A Schur complement for the spin-1 XXZ model on an open chain of three sites

The bonds ⟨ij⟩ are 1–2, 2–3. H = Σ J [SᵢˣSⱼˣ + SᵢʸSⱼʸ + Δ SᵢᶻSⱼᶻ], in the sector whose total Sᶻ is N below its maximum. Enclose the lowest eigenvalue E₀ for
  (a) N = 2; J = 2; Δ = 1/2
  (b) N = 2; J = 2; Δ = 2
  (c) N = 2; J = 2; Δ = 1
  (d) N = 2; J = 2; Δ = 3

Bounds, including intermediate ones, are rounded outwards (lower ones down, upper ones up). Percentages come from the rounded numbers as printed.

(a) Turn site 2 by π about z, which reverses the sign of the transverse terms (Marshall). Label each site by its number m of steps down from Sᶻ = 1, and write each coefficient as ψ times the root of the product of the binomial coefficients C(2, m). No off-diagonal element is positive, so by Perron–Frobenius some ground state is nonnegative and has every symmetry. Up to the site permutation (1 3), the amplitudes (with their weights) are ψ₁ on 200 (2), ψ₂ on 110 (8), ψ₃ on 101 (4), ψ₄ on 020 (1). The weight w counts the configurations that share an amplitude, times that product. H is symmetric for the squared norm Σ wψ², and ⟨H⟩ = Σ wψ(Hψ)/Σ wψ². On the amplitudes, H acts as
  (Hψ)₁ = −4ψ₂
  (Hψ)₂ = −ψ₁ − 2ψ₃ − ψ₄
  (Hψ)₃ = −4ψ₂
  (Hψ)₄ = −8ψ₂ − 2ψ₄

Single out ψ₄, which has the lowest diagonal entry. Call its index a, and write Hₐₖ for the coefficient of ψₖ in (Hψ)ₐ. The block Q of the other amplitudes has no positive off-diagonal element. So for any positive vector u, it exceeds the diagonal matrix of the ratios dₖ = (Qu)ₖ/uₖ by a sum of squares. Eliminating those amplitudes then proves H ≥ E, if E is below every dₖ and Σₖ HₐₖHₖₐ/(dₖ − E) ≤ Hₐₐ − E. With u = (1, …, 1) the ratios are −4, −3, −4, and E = −5.38 passes:
  8/(−3 + 5.38) ≤ 3.3614 ≤ −2 + 5.38 = 3.38.

With u = (4, 5, 4) the ratios are −5, −12/5, −5, and E = −5.04 passes:
  8/(−12/5 + 5.04) ≤ 3.0304 ≤ −2 + 5.04 = 3.04.

For an upper bound, ψ = (4, 5, 4, 13) has Hψ = (−20, −25, −20, −66) and ⟨H⟩ = (−160 − 1000 − 320 − 858)/(32 + 200 + 64 + 169) = −2338/465 ≤ −5.0279. Second-order perturbation theory, Hₐₐ − Σₖ HₐₖHₖₐ/(Hₖₖ − Hₐₐ), gives −2 − 4 = −6, provably too low.

Hence −5.04 ≤ E₀ ≤ −5.0279, a gap of 0.40% of the trial energy's depth below the best unsymmetrized configuration (at −2). Numerically (uncertified) E₀ ≈ −5.0283, so the lower bound has 97% of the slack.

(b) Now
  (Hψ)₁ = −4ψ₂
  (Hψ)₂ = −ψ₁ − 2ψ₃ − ψ₄
  (Hψ)₃ = −4ψ₂
  (Hψ)₄ = −8ψ₂ − 8ψ₄

Single out ψ₄. With u = (1, …, 1) the ratios are −4, −3, −4, and E = −9.28 passes:
  8/(−3 + 9.28) ≤ 1.2739 ≤ −8 + 9.28 = 1.28.

With u = (1, 2, 1) the ratios are −8, −3/2, −8, and E = −9.06 passes:
  8/(−3/2 + 9.06) ≤ 1.0583 ≤ −8 + 9.06 = 1.06.

For an upper bound, ψ = (1, 2, 1, 15) has Hψ = (−8, −18, −8, −136) and ⟨H⟩ = (−16 − 288 − 32 − 2040)/(2 + 32 + 4 + 225) = −2376/263 ≤ −9.0342. Second-order perturbation theory gives −8 − 1 = −9, provably too high.

Hence −9.06 ≤ E₀ ≤ −9.0342, a gap of 2.5% of the trial energy's depth below the best unsymmetrized configuration (at −8). Numerically E₀ ≈ −9.0376, so the lower bound has 87% of the slack.

(c) Now
  (Hψ)₁ = −4ψ₂
  (Hψ)₂ = −ψ₁ − 2ψ₃ − ψ₄
  (Hψ)₃ = −4ψ₂
  (Hψ)₄ = −8ψ₂ − 4ψ₄

Single out ψ₄. With u = (1, …, 1) the ratios are −4, −3, −4, and E = −6.38 passes:
  8/(−3 + 6.38) ≤ 2.3669 ≤ −4 + 6.38 = 2.38.

With u = (2, 3, 2) the ratios are −6, −2, −6, and E = −6.01 passes:
  8/(−2 + 6.01) ≤ 1.9951 ≤ −4 + 6.01 = 2.01.

For an upper bound, ψ = (2, 3, 2, 12) has Hψ = (−12, −18, −12, −72) and ⟨H⟩ = (−48 − 432 − 96 − 864)/(8 + 72 + 16 + 144) = −6. Second-order perturbation theory gives −4 − 2 = −6, within the bounds.

Hence −6.01 ≤ E₀ ≤ −6, a gap of 0.50% of the trial energy's depth below the best unsymmetrized configuration (at −4). Numerically E₀ ≈ −6.0000, so the lower bound has all of the slack.

(d) Now
  (Hψ)₁ = −4ψ₂
  (Hψ)₂ = −ψ₁ − 2ψ₃ − ψ₄
  (Hψ)₃ = −4ψ₂
  (Hψ)₄ = −8ψ₂ − 12ψ₄

Single out ψ₄. With u = (1, …, 1) the ratios are −4, −3, −4, and E = −12.82 passes:
  8/(−3 + 12.82) ≤ 0.8147 ≤ −12 + 12.82 = 0.82.

With u = (1, 3, 1) the ratios are −12, −1, −12, and E = −12.69 passes:
  8/(−1 + 12.69) ≤ 0.6844 ≤ −12 + 12.69 = 0.69.

For an upper bound, ψ = (1, 2, 1, 24) has Hψ = (−8, −27, −8, −304) and ⟨H⟩ = (−16 − 432 − 32 − 7296)/(2 + 32 + 4 + 576) = −3888/307 ≤ −12.6644. Second-order perturbation theory gives −12 − 2/3 ≈ −12.667, within the bounds.

Hence −12.69 ≤ E₀ ≤ −12.6644, a gap of 3.9% of the trial energy's depth below the best unsymmetrized configuration (at −12). Numerically E₀ ≈ −12.6817, so the upper bound has 68% of the slack.